Jaynes–Cummings–Hubbard model on the chain of fused hexagons at filling 1

Each site of the infinite chain of fused hexagons (two legs ABAB…, with rungs between the A sites) holds any number of photons a, and one two-level atom with lowering operator σ, so that n = a†a + σ†σ counts excitations. An A site (1/2 of all) has 2 leg bonds and 1 rung bond, and a B site has 2 leg bonds.
H = −Σ_leg K_ij − ½ Σ_rung K_ij + Σ u_i, with K_ij = a_i†a_j + h.c. and u = −3σ†σ − 6(a†σ + σ†a).
Bound e, the lowest energy per site at mean density ⟨n⟩ = 1.

Bounds and percentage ranges are rounded outwards (lower ends down, upper ends up). Gaps and other percentages come from the printed numbers.

Anderson's bound writes H as a sum of overlapping cluster Hamiltonians h, each at least its lowest level. A chemical potential handles the density: replacing u by v = u + 5.5n shifts e by 5.5. Each h conserves N = Σ n, so small N can be diagonalized (levels at or near the minimum are rounded down, to certified floors). For the tail of large N, h is bounded by a sum of one-site floors, since ±K_ij ≤ n_i + n_j, and a tangent to the lower polariton, −3/2 − √(9/4 + 36n), gives u ≥ −49/8 − 2n.
A leg bond, from A to B, has h = −K₁₂ + 0.4v₁ + ½v₂. For N = 0…5 the lowest levels are 0, −1.422, −2.37, −2.224, −1.839, −1.316, and none is below −0.699 from there to N = 8. For whole n the floor is 0.4n − 2.45 ≥ 0.39n − 2.45 on A and 0.75n − 3.0625 ≥ 0.39n − 3.0625 on B, so h ≥ 0.39N − 5.5125, which is at least −2.0025 from N = 9 on.
A rung bond has h = −½K₁₂ + 0.2(v₁ + v₂). For N = 0…6 the lowest levels are 0, −0.651, −1.097, −1.087, −0.967, −0.784, −0.558. For whole n the floor is 0.2n − 1.225 ≥ 0.2n − 1.225 on each end, so h ≥ 0.2N − 2.45, which is at least −1.05 from N = 7 on.
So e ≥ −5.5 − 2.37 + 1/4 × (−1.097) ≥ −8.145.

Trial states bound e from above. The best Gutzwiller product of one-site states that was found has probabilities P(0), P(1), … ≈ 0.109, 0.781, 0.104, 0.006, <0.001, … with |⟨a⟩| = 0.57 and |⟨σ⟩| = 0.37 on A, and 0.099, 0.815, 0.083, 0.003, <0.001, … with |⟨a⟩| = 0.52 and |⟨σ⟩| = 0.35 on B. From its unrounded amplitudes, on-site energy −7.123 and hopping −0.662 give e ≤ −7.785. Products of clusters of 2 sites, holding 1/2 of the leg bonds, give −7.825. A pair gas starts from n = 1 everywhere, each site in its lowest state, with energy −7.685. Exciting a bond to the normalized first-order correction to its two sites costs Δ = 5.270, with matrix element τ = 1.016 and 0.5082 on leg and rung bonds. Let ψ be the square root of a distribution that excites disjoint bonds with weight y² each, y = 0.17 and 0.085. As ψ ≥ 0 and no off-diagonal element of H is positive, other hops can be dropped, and a bond that is excited with probability w adds at most w(Δ − 2τ/y). The monomer–dimer recursion gives w ≥ 0.02644 and 0.006434. With 1 and 1/4 bonds per site that adds at most −0.187, so e ≤ −7.872. Matrix-product states of bond dimension 2, 4, 8 and 12 give −7.827, −7.877, −7.911 and −7.917.

In the table, a cluster's bonds first have equal weights within a class, each with its share of its ends. Then each u, n and bond gets its own weight. The chemical potential is optimized for every entry. Sectors up to the listed N (lower for a row's smaller clusters) are certified one by one, on symmetric states, which hold the lowest level by Perron–Frobenius. A star is all the bonds at one site. An asterisk means that the tail's floor is reached, so a higher N could do better. Gaps from the reweighted bounds to −7.917 are relative to T = 0.533, the size of the hopping energy in the matrix-product state.
clusters | sites | N ≤ | states in the largest sector | e ≥ (equal) | e ≥ (reweighted) | gap | seconds
bonds | 2, 2 | 18 | 72 | −8.145 | −8.144 | 43% | 0.5
pairs of adjacent bonds of one class + rung bonds | 3, 3, 2 | 14 | 407 | −8.057 | −8.045 | 24% | 2
stars | 4, 3 | 29 | 33438 | −8.016 | −8.002* | 16% | 41

For the stars, leaving the weights of n, of u or of the bonds unoptimized gives −8.013, −8.016 or −8.004. With all weights free, also making equivalent sites agree on every P(n) up to n = 4 gives −7.994. Thus −7.994 ≤ e ≤ −7.917, and the Gutzwiller bound is too high by 24% to 40% of T.

With the hopping scaled by s, using reweighted pairs of adjacent bonds of one class + rung bonds:
s | e ≥ | Gutzwiller e ≤
1/4 | −7.704 (limited by the tail) | −7.684
1/2 | −7.766 | −7.684
3/4 | −7.878 | −7.685
5/4 | −8.261 | −7.993
3/2 | −8.521 | −8.264
2 | −9.141 (limited by the tail) | −8.915
As e is concave in s, the true hopping energy at s = 1 is at least (−8.521 + 7.917)/0.5 = −1.208 and at most (−7.917 + 7.766)/0.5 = −0.302.